Ground-state bootstrap of a circuit of four Josephson junctions on three islands

Superconducting islands 1, 2 and 3 and the ground, 0, are joined by the junctions 1–2 (area 0.5), 2–0 (area 0.75), 2–3 (flux phase π) and 3–0 (area 0.5). A junction of the default area, 1, has capacitance C and Josephson energy 2, in units of e²/2C. A further capacitance 0.5C joins each of 1–0, 2–0 and 3–0. H = 4nᵀc⁻¹n + V, where c is the capacitance matrix in units of C, nⱼ = −i ∂/∂φⱼ counts Cooper pairs, with no cut-off, and
  V = −1.5 cos φ₂ − cos φ₃ − cos(φ₁ − φ₂) + 2 cos(φ₂ − φ₃).
Bound the ground energy E₀ on both sides.

Bounds, including derived ones, are rounded outwards (lower ones down, upper ones up). Gaps and growth factors come from the printed numbers.

Here c = [1, −0.5, 0; −0.5, 2.75, −1; 0, −1, 2], so the charging energy is 4.5n₁² + 2n₁n₂ + n₁n₃ + 2n₂² + 2n₂n₃ + 2.5n₃². The ground state is invariant under (φ₁, φ₂, φ₃) → (−φ₁, −φ₂, −φ₃). For an angle θ, write i[H, θ] = 2κm with [θ, m] = i, and V′ = i[m, V]. The stationarity of m sin tθ is the recursion 2κt⟨m cos tθ m⟩ = ⟨V′ sin tθ⟩ − ½κt³⟨cos tθ⟩. For instance, at t = 1:
  θ = φ₁ − φ₂: κ = 4.5, m = (7n₁ − 2n₂ − n₃)/9, V′ = (−3 sin φ₂ − sin φ₃ + 9 sin(φ₁ − φ₂) + 2 sin(φ₂ − φ₃))/9
    ⟨m cos θ m⟩ = (18 + 6⟨cos φ₁⟩ − 4⟨cos(φ₁ − φ₃)⟩ − 81⟨cos(φ₁ − φ₂)⟩ + 2⟨cos(φ₁ − φ₂ + φ₃)⟩ − 2⟨cos(φ₁ − φ₂ − φ₃)⟩ − 6⟨cos(φ₁ − 2φ₂)⟩ − 18⟨cos(2φ₁ − 2φ₂)⟩ + 4⟨cos(φ₁ − 2φ₂ + φ₃)⟩)/324
  θ = φ₂: κ = 2, m = 0.5n₁ + n₂ + 0.5n₃, V′ = 1.5 sin φ₂ + 0.5 sin φ₃ − 0.5 sin(φ₁ − φ₂) − sin(φ₂ − φ₃)
    ⟨m cos θ m⟩ = (3 + ⟨cos φ₁⟩ − 4⟨cos φ₂⟩ − 2⟨cos φ₃⟩ − 3⟨cos 2φ₂⟩ − ⟨cos(φ₂ + φ₃)⟩ + ⟨cos(φ₂ − φ₃)⟩ − ⟨cos(φ₁ − 2φ₂)⟩ + 2⟨cos(2φ₂ − φ₃)⟩)/16

For a real periodic F, H is the local energy ε = (H exp F)/exp F plus a positive form in the operators ∂ⱼ − ∂ⱼF. Take
  F = 0.38 cos φ₂ + 0.16 cos φ₃ + 0.18 cos(φ₁ − φ₂) − 0.45 cos(φ₂ − φ₃)
  ∂₁F = −0.18 sin(φ₁ − φ₂)
  ∂₂F = −0.38 sin φ₂ + 0.18 sin(φ₁ − φ₂) + 0.45 sin(φ₂ − φ₃)
  ∂₃F = −0.16 sin φ₃ − 0.45 sin(φ₂ − φ₃)
  ε = −0.502425 − 0.0684 cos φ₁ − 0.632 cos φ₂ − 0.429 cos φ₃ + 0.0405 cos(φ₁ − φ₃) − 0.19 cos(φ₁ − φ₂) + 0.1444 cos 2φ₂ + 0.0608 cos(φ₂ + φ₃) + 0.8142 cos(φ₂ − φ₃) + 0.032 cos 2φ₃ − 0.0144 cos(φ₁ − φ₂ + φ₃) + 0.0144 cos(φ₁ − φ₂ − φ₃) + 0.0684 cos(φ₁ − 2φ₂) − 0.171 cos(2φ₂ − φ₃) − 0.108 cos(φ₂ − 2φ₃) + 0.0729 cos(2φ₁ − 2φ₂) − 0.0405 cos(φ₁ − 2φ₂ + φ₃) + 0.253125 cos(2φ₂ − 2φ₃)
A sum of squares proves ε ≥ −1.48, so E₀ ≥ −1.48.

At level L, an operator O combines products of up to L of V's exponentials, and of up to L − 1 with one nⱼ. Every state has ⟨O†O⟩ ≥ 0, and the ground state is stationary and has ⟨O†[H, O]⟩ ≥ 0 too. The least and greatest ⟨H⟩ that they allow bound E₀, by exactly checked semidefinite duals. The gap is from the lower bound to the best trial energy, relative to the energy gained from V, −E₀ ≈ 1.03.

L | operators | lower, from ⟨O†O⟩ alone | lower | upper | gap | seconds
1 | 12 | −1.410 | −1.172 | none | 0.14 | 0.06
2 | 62 | −1.045 | −1.0287 | 0.814 | 0.0012 | 5

Trial states give E₀ ≤ −0.505 (a product state) and E₀ ≤ −1.0275 (all |nⱼ| ≤ 9). The bootstrap's upper bound can't pass about −0.082, the ground energy with n shifted by (0.5, 0.5, 0.5), whose commutators are the same. With constraints left out at level 2:

restriction | lower | distance from the best trial energy grows by
no exponential multiplies an nⱼ | −1.051 | ×20
only multiples of one term's angle | −1.0307 | ×2.7
⟨O†[H, O]⟩ ≥ 0 only at level 1, stationarity kept | −1.042 | ×12
no new operator uses φ₁ − φ₂ | −1.042 | ×12
no new operator uses φ₂ | −1.051 | ×20

The constraints bound other means too. The last two columns are uncertified.

mean of | certified at level 2, with ⟨H⟩ ≤ the trial energy | an optimum of ⟨O†O⟩ ≥ 0 at level 1 | product state
cos(φ₁ − φ₂) | [0.211, 0.224] | 0.35 | 0.073
cos φ₂ | [0.365, 0.396] | 0.45 | 0.58
cos(φ₂ − φ₃) | [−0.470, −0.443] | −0.52 | −0.036
cos φ₃ | [−0.058, −0.032] | −0.039 | −0.063
n₁² | [0.0231, 0.0261] | 0.037 | 0.0081
n₁n₂ | [−0.0234, −0.0207] | −0.025 | 0 within 10⁻⁴
n₃² | [0.125, 0.140] | 0.12 | 0.0020

The mean of −cos φ₃ is provably positive, so that term is frustrated. O = −sin φ₂ + 0.7 sin φ₃ − 0.5 sin(φ₂ − φ₃) has zero mean, ⟨O[H, O]⟩ ≤ 2.376 and ⟨O²⟩ ≥ 1.38, so E₁ − E₀ ≤ 1.722 (diagonalization gives 1.579). With a flux phase of 0 on junction 2–3 instead, level 2 and a trial state put E₀ in [−1.7566, −1.7518], lower by at least 0.723. Second-order perturbation theory gives −1.674, which is provably too low.